Ground-state energy of a 3:1 mixture of vortices with Z = 1 and 13 in 2 dimensions

Classical vortices of the species P and Q, with charges Z = 1 and 13, fill a plane in the proportions 3:1. The pair energy is −Z_i Z_j ln r. A rigid background of charge density −1 neutralizes them, so a formula unit takes the area 16. Bound E₀, the infimum of the energy per formula unit P₃Q over all periodic arrangements, with any cell.

Bounds are rounded outwards (lower ones down, upper ones up). Gaps and other differences come from the printed bounds.

Spread each charge over a disc of radius a. That can only lower the repulsions, and the smeared system's field energy is nonnegative. Undoing the self-energy and the change in the background's attraction leaves (Z²/2)(ln a − 1/4) − πZa²/4 per particle (Onsager, Lieb and Narnhofer). With one radius for all, the best area is ΣZ²/ΣZ = 172/16, so a = 1.850 and E₀ ≥ −11.61 (bounds use the unrounded a). It's better to let each cover just the background that it neutralizes, which gives Z²(½ ln a − 3/8):
species | a | bound per particle | number
P | 0.56419 | −0.66119 | 3
Q | 2.0342 | −3.37073 | 1
The sum is E₀ ≥ −5.3543.

Neutral crystals can coexist as thick slabs, and their energies add. The table gives Ewald energies per particle. It has the pure crystals and the best compounds tried (overall or for this composition), whose free parameters are tuned within a range.
formula | structure type | if unmixed | change | value, at most
P | triangular | – | – | −0.66055
Q | triangular | – | – | −3.26531
P₂Q | centred honeycomb | −1.52880 | −0.0052 | −1.53400
P₂Q | double rows (b/a = 2) | −1.52880 | 0.012 | −1.51669
P₃Q | centred kagome | −1.31174 | 0.29 | −1.02471
P₄Q | squares in squares | −1.18150 | −0.0054 | −1.18686
P₆Q | triangles in triangles | −1.03266 | −0.00063 | −1.03329
The lowest combination with the right composition is (1/2) P₂Q + (1/2) P₄Q, with E ≤ −5.2681. Here P₂Q is p6mm with a = 4.162, Q at (0, 0), P at (1/3, 2/3). Here P₄Q is p4mm with a = 4.123, Q at (0, 0), P at (0.322, 1/2). This state is 0.0862 above the better smearing bound. Overlaps account (from unrounded values) for 0.4% (P–P) and 15.4% (P–Q), and field energy for the rest.

More generally, replace each pair energy by a smooth h_ij(r) that is no larger. If the matrix of Fourier transforms ĥ_ij(k) is positive semidefinite, the sum of h over all pairs and self-pairs is a sum of squares over k, so keeping k = 0 alone gives E₀ ≥ [Σ n_i n_j ∫(h_ij − v_ij)/16 − Σ n_i h_ii(0)]/2, where n = 3, 1 and v_ij is the true pair energy. A semidefinite program takes h_ij as a Gaussian-smoothed pair energy plus a polynomial in r² times a Gaussian, and interval arithmetic verifies it. Its dual is the relaxed optimum, a set of neighbour shells (uncertified, and counted only above 0.02 neighbours) that no crystal need have. The uniform discs aren't among these functions, which is why a low degree can do worse. The table has the nearest shell of each kind of pair. Gaps are relative to ΣZ² = 172, the coupling of a formula unit.
method | P around P | Q around P | Q around Q | lower bound | gap | seconds (per Gaussian width)
one radius | – | – | – | −11.61 | 3.7% | –
own radii | – | – | – | −5.3543 | 0.050% | –
degree 3 | 7.25 at 1.13 | – | – | −5.814 | 0.32% | 0.2
degree 7 | 1.73 at 1.03 | 2.82 at 2.55 | 4.13 at 4.02 | −5.379 | 0.064% | 0.5
degree 15 | 2.05 at 1.06 | 2.42 at 2.51 | 3.8 at 3.97 | −5.3385 | 0.041% | 0.7
degree 25 | 2.15 at 1.06 | 2.36 at 2.51 | 3.86 at 3.97 | −5.3373 | 0.040% | 1.2
So −5.3373 ≤ E₀ ≤ −5.2681. For comparison, P₂Q has 3 P around P at 2.40, 3 Q around P at 2.40 and 6 Q around Q at 4.16; P₄Q has 2 P around P at 1.04, 2 Q around P at 2.45 and 4 Q around Q at 4.12.

Do the species mix? For one species with Z = 1 at density 1, the same method proves an energy ε of at least −0.66055872 per particle. By scaling, a fully separated state, whatever its crystals, has E ≥ Σ n Z²(ε + ¼ ln Z) ≥ −5.2470, and the pure crystals above give E ≤ −5.2469. The combination above is lower, so mixing saves between 0.0211 and 0.0904 per formula unit.